Charge transfer with three strictly correlated electrons on 6 sites of a square lattice

A finite lattice model has three electrons, at most one per site. The sites are A (0,0), B (2,0), C (1,1), D (6,0), E (6,1), F (7,1):

  A   B       D
    C         E F

The softened Coulomb pair energy 300/√(r² + 9) is rounded to w = 95, 90, 83, 60, 59, 51, 51, 45, 44, 39 at squared distances r² = 1, 2, 4, 16, 17, 25, 26, 36, 37, 50. For 0 ≤ x ≤ 0.9 the mean occupations are ρ = A 0.6, B 0.6, C 0.5, D 0.9 − x, E x, F 0.4. A plan is a mixture of configurations (lists of occupied sites) with these means, and V(x) is the least mean repulsion of any plan.

The pair energies are
   B  C  D  E  F
A 83 90 45 44 39
B    90 60 59 51
C       51 51 45
D          95 90
E             95

Lower bounds. For a potential u on the sites, let c be the least of repulsion minus summed u over the 20 configurations. Averaging over a plan gives V(x) ≥ c + Σ u_i ρ_i(x), a line of slope u_E − u_D. Each u below is optimal at the stated x, and a configuration that attains c is in brackets.
1. At x = 0, u = (0, 15, 13, 15, 11, 0) has c = 188 − 30 = 158 (ABD) and Σuρ = 29 − 4x, so V ≥ 187 − 4x.
2. At x = 0.9, u = (0, 14, 13, 12, 19, 6) has c = 186 − 33 = 153 (ABE) and Σuρ = 28.1 + 7x, so V ≥ 181.1 + 7x.
3. Lines 1 and 2 cross at x ≈ 0.54, where u = (2, 16, 15, 14, 13, 0) has c = 186 − 31 = 155 (ABE) and Σuρ = 30.9 − x, so V ≥ 185.9 − x.
4. Lines 1 and 3 cross at x ≈ 0.37, where u = (2, 17, 15, 15, 13, 0) has c = 188 − 34 = 154 (ABD) and Σuρ = 32.4 − 2x, so V ≥ 186.4 − 2x.

Upper bounds. At both ends, and wherever the highest line changes, a plan attains it:
x = 0: 0.5 ABD + 0.3 CDF + 0.1 ACD + 0.1 BCF costs 0.5·188 + 0.3·186 + 0.1·186 + 0.1·186 = 187.
Lines 1 and 4, x = 0.6/2 = 0.3: 0.3 ABF + 0.3 CDE + 0.2 ABD + 0.1 ACD + 0.1 BCF costs 0.3·173 + 0.3·197 + 0.2·188 + 0.1·186 + 0.1·186 = 185.8.
Lines 4 and 3, x = 0.5: 0.3 ABF + 0.3 CDE + 0.2 ABE + 0.1 ACD + 0.1 BCF costs 0.3·173 + 0.3·197 + 0.2·186 + 0.1·186 + 0.1·186 = 185.4.
Lines 3 and 2, x = 4.8/8 = 0.6: 0.3 ABF + 0.3 CDE + 0.2 ABE + 0.1 ACE + 0.1 BCF costs 0.3·173 + 0.3·197 + 0.2·186 + 0.1·185 + 0.1·186 = 185.3.
x = 0.9: 0.5 ABE + 0.3 CEF + 0.1 ACE + 0.1 BCF costs 0.5·186 + 0.3·191 + 0.1·185 + 0.1·186 = 187.4.
Mixing neighbouring plans attains it in between, so V is exact throughout. Its greatest sag below its end-to-end chord is 1.97, and relative to that the largest gap was 26% with 2 lines and 6.8% with 3.

At a kink two potentials are optimal, so their difference stops a combination of counts n from fluctuating:
x | slope | in every optimal plan
0.3 | −4 → −2 | n(DF) = 1
0.5 | −2 → −1 | n(BD) = 1
0.6 | −1 → 7 | n(EF) = 1
For any bias b between −1 and 7, V(x) − bx is least at x = 0.6.